Delsarte–Yudin bounds for 52 particles on the sphere S² with the Riesz repulsion 1/r⁶

N = 52 classical particles lie on the unit sphere in ℝ³, and r is the chord between two. The energy E sums 1/r⁶ over all 1326 pairs, and E₀ is its minimum.

Bounds are rounded outwards (lower ones down, upper ones up). Gaps come from the printed bounds, and shares of the gap are rounded so that they add up.

With t = x·y = 1 − r²/2, a pair has f(t) = 1/(2 − 2t)³. The zonal polynomials of S² are P₁ = t, P₂ = (3t² − 1)/2, P₃ = (5t³ − 3t)/2, P₄ = (35t⁴ − 30t² + 3)/8, P₅ = (63t⁵ − 70t³ + 15t)/8, P₆ = (231t⁶ − 315t⁴ + 105t² − 5)/16, … By the addition theorem, each structure factor S_k = 1 + (1/26) Σ_pairs P_k(t) is a sum of squares. For h = Σ c_k P_k,
E = 1352 c₀ − 26 h(1) + Σ_pairs (f − h) + 26 Σ_(k≥1) c_k S_k,
so E₀ ≥ 1352 c₀ − 26 h(1) if h ≤ f and c₁, c₂, … ≥ 0.

Where should h touch f? The uniform moments are ⟨t^j⟩ = 0, 1/3, 0, 1/5, 0, 1/7, 0, 1/9, 0, … If S₁ to S_m vanished, a particle's 51 partners would have Σ t^j = 52⟨t^j⟩ − 1 = −1, 49/3, −1, 47/5, −1, 45/7, −1, 43/9, −1, … up to j = m. Rule m, the Gauss or Radau quadrature for these sums, puts w partners at each root t of a polynomial. As f's derivatives are nonnegative, its Hermite interpolant there is an h ≤ f. Each has c_k ≥ 0, and proves E₀ ≥ 26 Σ w f. The last column is the rule's own 1 + Σ w P_(m+1)(t), which no real configuration can make negative. The table skips some m, and its entries are calculated from the unrounded t and w.
m | polynomial | t (w) | f(t) | lower bound | S_(m+1)
1 | 51t + 1 | −0.020 (51) | 0.1179 | 156 | −24
2 | (t + 1)(75t − 23) | −1 (12.73), 0.307 (38.27) | 0.01563, 0.3750 | 378 | −27
3 | 72t² + 3t − 23 | −0.586 (25.44), 0.545 (25.56) | 0.03131, 1.325 | 900 | −18
4 | (t + 1)(115t² − 40t − 23) | −1 (5.65), −0.306 (26.05), 0.654 (19.3) | 0.01563, 0.05612, 3.011 | 1551 | −19
5 | 215t³ + 15t² − 123t − 3 | −0.780 (14.09), −0.024 (22.56), 0.735 (14.35) | 0.02216, 0.1163, 6.696 | 2574 | −14
7 | 315t⁴ + 35t³ − 255t² − 15t + 24 | −0.865 (8.77), −0.360 (16.45), 0.300 (16.51), 0.814 (9.27) | 0.01926, 0.04968, 0.3650, 19.42 | 4866 | −11
9 | 1701t⁵ + 315t⁴ − 1750t³ − 210t² + 345t + 15 | −0.910 (5.89), −0.559 (11.91), −0.043 (14.2), 0.477 (12.15), 0.849 (6.85) | 0.01793, 0.03301, 0.1102, 0.8755, 36.52 | 6837 | −8.2
11 | 1848t⁶ + 693t⁵ − 2205t⁴ − 630t³ + 630t² + 105t − 25 | −0.939 (4.04), −0.692 (8.55), −0.305 (11.24), 0.142 (11.6), 0.557 (9.65), 0.862 (5.93) | 0.01715, 0.02579, 0.05627, 0.1980, 1.442, 47.06 | 7700 | −2.4
12 | (t + 1)(2145t⁶ + 396t⁵ − 2475t⁴ − 360t³ + 675t² + 60t − 25) | −1 (0.8), −0.888 (4.88), −0.630 (8.38), −0.259 (10.66), 0.165 (11.05), 0.564 (9.36), 0.862 (5.87) | 0.01563, 0.01858, 0.02885, 0.06267, 0.2150, 1.513, 47.84 | 7752 | 5.2
At m = 13, the rule has a root outside (−1, 1). Rule 12 has S₁₄ = 12, S₁₅ = −5.5, S₁₆ = −1.6, S₁₇ = 0.76, S₁₈ = −0.040.

For an explicit h of degree 5, round the nodes to −0.8, −0.8, 0, 0, 0.7, 0.7 (doubled where h is tangent). Calculated unrounded and shown to 5 decimals, f's divided differences are
order 0: 0.02143, 0.02143, 0.125, 0.125, 4.62963, 4.62963
order 1: 0.03572, 0.12946, 0.375, 6.43519, 46.2963
order 2: 0.11717, 0.30693, 8.65741, 56.94444
order 3: 0.2372, 5.56699, 68.98148
order 4: 3.55319, 42.27633
order 5: 25.81542
h = 0.02143 + 0.03572(t + 0.8) + 0.11717(t + 0.8)² + 0.2372(t + 0.8)²t + 3.55319(t + 0.8)²t² + 25.81542(t + 0.8)²t²(t − 0.7)
= 0.125 + 0.375t − 8.79458t² − 6.4691t³ + 26.78708t⁴ + 25.81542t⁵
= 2.55089 + 7.55729 P₁ + 9.44385 P₂ + 8.88588 P₃ + 6.12276 P₄ + 3.27815 P₅.
Here f − h = (t + 0.8)²t²(t − 0.7)² f⁽⁶⁾(ξ)/720 ≥ 0, h(1) = 37.83882 and E₀ ≥ 2464.

Rule 12 violates S₁₅ ≥ 0. Linear programs go further, with h ≤ f proved in interval arithmetic.
degree | k > 12 held at S_k ≈ 0 | nearest shells t (w) with w ≥ 0.01, uncertified | lower bound | next S_k ≤ −0.002 (k ≤ 34) | seconds
15 | 15 | 0.17 (10.9), 0.565 (9.32), 0.862 (5.86) | 7758 | S₁₆ = −6.9 | 0.07
16 | 15, 16 | 0.184 (10.24), 0.568 (9.19), 0.863 (5.84) | 7769 | S₁₇ = −6.5 | 0.07
17 | 15, 16, 17 | 0.23 (7.5), 0.572 (8.93), 0.863 (5.82) | 7784 | S₁₈ = −5.2 | 0.1
18 | 15, 16, 17, 18 | 0.315 (4.17), 0.578 (8.48), 0.863 (5.79) | 7799 | S₁₉ = −5.1 | 0.1
34 | 15, 16, 17, 18, 19, 20, 21, 23, 30, 31, 32, 33, 34 | 0.506 (5.55), 0.618 (4.44), 0.864 (5.71) | 7842 | – | 0.2

The best of 1000 numerical descents has, numerically, the point group C3, 18 kinds of site and the Delaunay coordinations 5 (×12), 6 (×40), with t from −0.989 to 0.885. Its verified energy gives 7842 ≤ E₀ ≤ 8177. Relative to the upper bound, the gap is 98% at degree 1, 95% at 2, 89% at 3, 81% at 4, 69% at 5, 40% at 7, 16% at 9, 5.8% at 11, 5.2% at 12, 5.1% at 15, 5.0% at 16, 4.8% at 17, 4.6% at 18 and 4.1% at 34.

Of the remaining gap of 335, Σ (f − h) supplies 62.7% (all shares are uncertified, and from unrounded values). Here the trial's pairs are assigned to the relaxed optimum's nearest shell in t, for the first 7 of 13:
r | partners, relaxed | partners, trial | share of gap
0.522 | 5.71 | 5.77 | 55.7%
0.874 | 4.44 | 4.5 | 1.9%
0.994 | 5.55 | 5.77 | 0.3%
1.239 | 1.33 | 2.54 | under 0.1%
1.277 | 5.19 | 1.62 | under 0.1%
1.344 | 2.00 | 4.38 | under 0.1%
1.404 | 3.59 | 3.69 | under 0.1%
The S_k supply 37.3%, with 17.0% from those that the next table leaves out. Forbidding P_k at degree 34 adds the last column to the relative gap. A 0 means zero within the solvers' tolerance.
k | c_k | relaxed S_k | trial S_k | share of gap | loss
1 | 47.3 | 0 | 6.6×10⁻⁶ | under 0.1% | 95%
2 | 69.5 | 0 | 1.8×10⁻⁵ | under 0.1% | 93%
9 | 20.7 | 0 | 0.029 | 4.6% | 20%
10 | 9.68 | 0 | 0.028 | 2.1% | 11%
11 | 3.85 | 0 | 0.065 | 1.9% | 4.1%
12 | 0 | 0.16 | 1.4 | 0% | 0
13 | 0 | 8.4 | 6.7 | 0% | 0
14 | 0 | 2.8 | 2.0 | 0% | 0
15 | 1.59 | 0 | 0.55 | 6.8% | 0.62%
16 | 1.75 | 0 | 0.36 | 4.9% | 0.59%

No slack term can exceed the gap, so a ground state has every r ≥ 0.34 (by interval bounds on the last f − h; the trial's least is 0.480) and S₁ ≤ 335/(26c₁) ≤ 0.28, or |Σx| ≤ 3.9.